Quantum bond vibrations in a C₁₈H₁₂⁻ skeleton with one four-membered ring, two six-membered rings and one eight-membered ring

In a Su–Schrieffer–Heeger model without Coulomb terms, 19 π electrons in all, each of spin ½, move on 18 carbon atoms, bonded along 1–2–3–4–5–6–7–8–9–10–11–12–13–14–1, 3–12, 6–18–17–16–15–7, 8–11. The one-electron matrix h has −t on each of the 21 bonds, and each t is the coordinate of its own untruncated oscillator, with the potential (t − 1)²/κ and the quantum ω. In units of an unstrained bond's hopping, κ = 1 and ω = 0.2. Enclose the ground energy E, counted from the free oscillators' zero-point energy.

Bounds are rounded outwards (lower ones down, upper ones up), and both terms of a bond's energy are rounded so as to lower it. The tables' gaps come from the printed numbers.

At t = 1, det(x + h) = (x − 1)(x + 1)(x⁸ + 2x⁷ − 8x⁶ − 14x⁵ + 19x⁴ + 25x³ − 16x² − 11x + 1)(x⁸ − 2x⁷ − 8x⁶ + 14x⁵ + 19x⁴ − 25x³ − 16x² + 11x + 1). The occupied Hückel levels are −2.504, −2.135, −1.968, −1.502, −1.219, −1.108, −1.000, −0.569, −0.082, 0.082, the last singly, which before rounding give −24.091. A Lewis structure that doubles 1–14, 2–3, 4–5, 6–18, 7–15, 8–11, 9–10, 12–13, at t = 2, gives E ≤ −8·3 = −24.

At any geometry the electrons' energy is at least −tr|X| + μ, with X = h − μ, and tr|X| ≤ tr(A + XA⁻¹X)/2 for every matrix A > 0. That is quadratic in the t's, so H lies above a set of softened harmonic oscillators. For μ = 0 and a diagonal A, each atom adds −A/2. A bond gains −ct², with c the mean of 1/A on its two atoms, and its ground energy is −c/(1 − κc) + (ω/2)(√(1 − κc) − 1).
A = 2.5, as in McClelland's bound, gives E ≥ −18·1.25 − 21(0.6667 + 0.0226) = −36.9753. Better, take A = 2.4 on the twelve atoms with two bonds and 2.8 on the six atoms with three bonds:
eight bonds of type 2–2: c = 5/12, 1 − κc = 7/12, energy −0.7143 − 0.0237
eight bonds of type 2–3: c = 65/168, 1 − κc = 103/168, energy −0.6311 − 0.0217
five bonds of type 3–3: c = 5/14, 1 − κc = 9/14, energy −0.5556 − 0.0199
So E ≥ −(12·2.4 + 6·2.8)/2 − 8·0.738 − 8·0.6528 − 5·0.5755 = −36.8039.

From above, relaxing the bonds to t = 1 + κp, with p the bond order, moves the levels to −3.81, −3.41, −3.04, −2.47, −1.95, −1.81, −1.60, −1.02, −0.33, 0.33, at an elastic cost of 7.271. From the unrounded levels, that determinant gives E ≤ −31.293, and mixing in states with one phonon and one electron–hole pair gives E ≤ −31.471 (40 ms). The tables give upper minus lower bound relative to the upper bound's gain over Hückel, here 7.380. The choice A = |X|, with μ at the Fermi level, makes the inequality exact at one geometry, but here μ lies on the half-filled level, so |X| is singular. The first two rows are worked above, and the last bound is a separate certificate with a full matrix A.
A | E ≥ | gap
a number | −36.9753 | 75%
by number of bonds | −36.8039 | 72%
optimized (0.1 s) | −32.522 | 14%

The optimized A leaves frequencies of 0.09 to 0.81 times ω. Against the determinant it loses 1.229, 37% of that in the potential's minimum and 63% in zero-point energy, while the phonon admixture gains 0.178. Uncertified:
bonds | relaxed t | mean t in the lower bound
1–2, 17–18 | 1.69 | 1.68
1–14, 16–17 | 1.60 | 1.60
2–3, 6–18 | 1.61 | 1.60
3–4, 5–6 | 1.41 | 1.42
3–12, 6–7 | 1.52 | 1.51
4–5 | 1.83 | 1.79
7–8, 11–12 | 1.52 | 1.48
7–15, 12–13 | 1.55 | 1.56
8–9, 10–11 | 1.63 | 1.46
8–11 | 1.14 | 1.34
9–10 | 1.49 | 1.62
13–14, 15–16 | 1.72 | 1.69

one change | range of relaxed t | E ≥, optimized A | E ≤ | gap
ω = 0.03 | as above | −31.849 | −31.323 | 7.3%
ω = 0.3 | as above | −32.904 | −31.546 | 18%
ω = 0.5 | as above | −33.633 | −31.678 | 26%
ω = 1 | as above | −35.289 | −31.939 | 43%
κ = 0.1 | 1.02 to 1.07 | −25.024 | −24.833 | 26%
κ = 0.2 | 1.05 to 1.15 | −25.882 | −25.573 | 21%
κ = 0.3 | 1.06 to 1.23 | −26.726 | −26.312 | 19%
κ = 1.2 | 1.15 to 2.02 | −34.174 | −32.948 | 14%
κ = 1.5 | 1.24 to 2.37 | −36.651 | −35.204 | 13%